Closed-walk bounds for the Γ-matrix Kitaev model on a planar tiling (3⁴; 3².5.3.5; 3.5.3.5), K = (3, 3, 1, 3)

Spins 3/2, each with five anticommuting Hermitian matrices Γ that square to 1, sit on an infinite planar tiling with the polygons (3⁴; 3².5.3.5; 3.5.3.5) around its vertices. Its 2D cell has twelve sites (A1 to A8, B1, B2, C1, C2), and A7(−1,0) is A7 shifted by (−1,0) cells. Each cell's 28 bonds form four symmetry classes:
class 1, K₁ = 3: A1–A2, A1–A8, A2–A3, A3–A8, A4–A5, A4–A7, A5–A6, A6–A7 (making squares)
class 2, K₂ = 3: A1–A7(−1,0), A2–A4, A3–A5(0,−1), A6–A8(1,1) (making dimers)
class 3, K₃ = 1: A1–B1, A2–B2, A3–B1(0,−1), A4–B2, A5–B1, A6–B2(0,1), A7–B1(1,0), A8–B2(−1,0) (making four-arm stars)
class 4, K₄ = 3: A1–C1, A2–C1, A3–C1, A4–C2, A5–C2, A6–C2, A7–C2, A8–C1 (making four-arm stars)
A site uses a different Γ for each of its bonds in H = Σ K ΓᵢΓⱼ. Bound the ground-state energy per site, e, without assuming a flux sector.

Bounds are rounded outwards (lower ones down, upper ones up), and any percentage after “over” down. Gaps come from the printed bounds.

Kitaev's mapping turns H into free Majorana fermions with conserved bond signs uᵢⱼ = −uⱼᵢ = ±1. For the best signs, e = −⟨|ε|⟩/2, averaged over the eigenvalues ε of Mᵢⱼ = iKuᵢⱼ. Row sums show |ε| ≤ 13. The moments μₙ = ⟨εⁿ⟩ count closed walks, and odd loops cancel against their reverses. Let w₁, w₂, w₃, w₄, w₅ be the mean product of iu around these loops, from −1 (π flux) to 1:
w₁: A1–A2–A3–C1, eight squares a cell
w₂: A1–A2–A3–A8, two squares a cell
w₃: A1–A2–A4–A5–B1–A7(−1,0), eight hexagons a cell
w₄: A1–A2–A4–C2–A5–B1, eight hexagons a cell
w₅: A1–A2–B2–A4–A5–B1, four hexagons a cell
With ΣK² = 37 at A1, 4 at B1 and 36 at C1,
  μ₂ = 94/3
  μ₄ = 5974/3 + 432w₁ + 108w₂
  μ₆ = 443188/3 + 66096w₁ + 18144w₂ + 648w₃ + 648w₄ + 36w₅
  μ₈ = 35436298/3 + 7897824w₁ + 2306448w₂ + 129600w₃ + 121824w₄ + 6000w₅ + 271512v
where −1 ≤ v ≤ 1 averages the 166 further loops a cell that 8 steps can trace.

Cauchy–Schwarz gives e ≥ −√μ₂/2 ≥ −2.7989. An even polynomial that touches t = |ε| from above at 3 and 8 uses more:
  83520 + 13465t² − 170t⁴ + t⁶ − 63888t = (t − 3)²(t − 8)²(145 + 22t + t²) ≥ 0.
Averaging gives 63888⟨|ε|⟩ ≤ 314626 − 7344w₁ − 216w₂ + 648w₃ + 648w₄ + 36w₅, which is at most 323518, at w₁ = −1, w₂ = −1, w₃ = 1, w₄ = 1 and w₅ = 1. So e ≥ −161759/63888 > −2.5320.

For a trial sector, take u = 1 along each bond as listed, but −1 on A1–A8, A4–A5, A6–B2(0,1) and A4–C2, repeated in every cell. Then w₁ = −1, w₂ = 1, w₃ = 1, w₄ = 1 and w₅ = 1, and this sector has μ₄ = 5002/3 and μ₆ = 303328/3. Hölder's inequality gives e ≤ −√(μ₂³/μ₄)/2 ≤ −2.1476, and polynomials under |ε| of degree 8 and 60 give −2.3018 and −2.4324. An uncertified band sum is −2.4330.

Any even polynomial above |ε| on [0, 13] bounds e from below once every loop is given its worst flux. A linear program picks one of each degree, and Sturm's theorem checks it. The last two columns describe the uncertified optimum, and like the gap they use the loop relations.
degree | loop types | e ≥ | with loop relations | relative gap to −2.4324 | touches at t | w₁, w₂, w₃, w₄
2 | 0 | −2.7989 | −2.7989 | 15% | 5.6 | –
4 | 2 | −2.7354 | −2.7041 | 11% | 5.1, 13.0 | −1, 1
6 | 5 | −2.5282 | −2.5282 | 3.9% | 3.0, 7.9 | −1, 1, 1, 1
8 | 28 | −2.5282 | −2.5136 | 3.3% | 2.8, 7.7, 13.0 | −1, 1, 1, 1
10 | 145 | −2.5275 | −2.4667 | 1.4% | 2.1, 6.5, 8.6 | −0.97, 1, 0.33, 0.97
Two loops of type 1 merge into one of type 2, whose sign is their product. That relation requires −2w₁ − w₂ ≤ 1. Without the relations, the optimum at degree 4 has w₁ = −1 and w₂ = −1, which makes the left side 3.

The best lower bound is the table's entry for degree 10 with loop relations, from a separate polynomial that isn't printed. So −2.4667 ≤ e ≤ −2.4324. At degree 10 with the loop relations, w₁ ≥ −0.24 would force e ≥ −2.4315, so over 62% of those squares have π flux; and w₂ ≤ −0.51 would force e ≥ −2.4319, so over 24% of those squares have zero flux. The 0.0343 between the bounds is too wide for this energy argument to fix the sign of w₂ or w₃. Only w₁, w₂ and w₃ were tested in this way.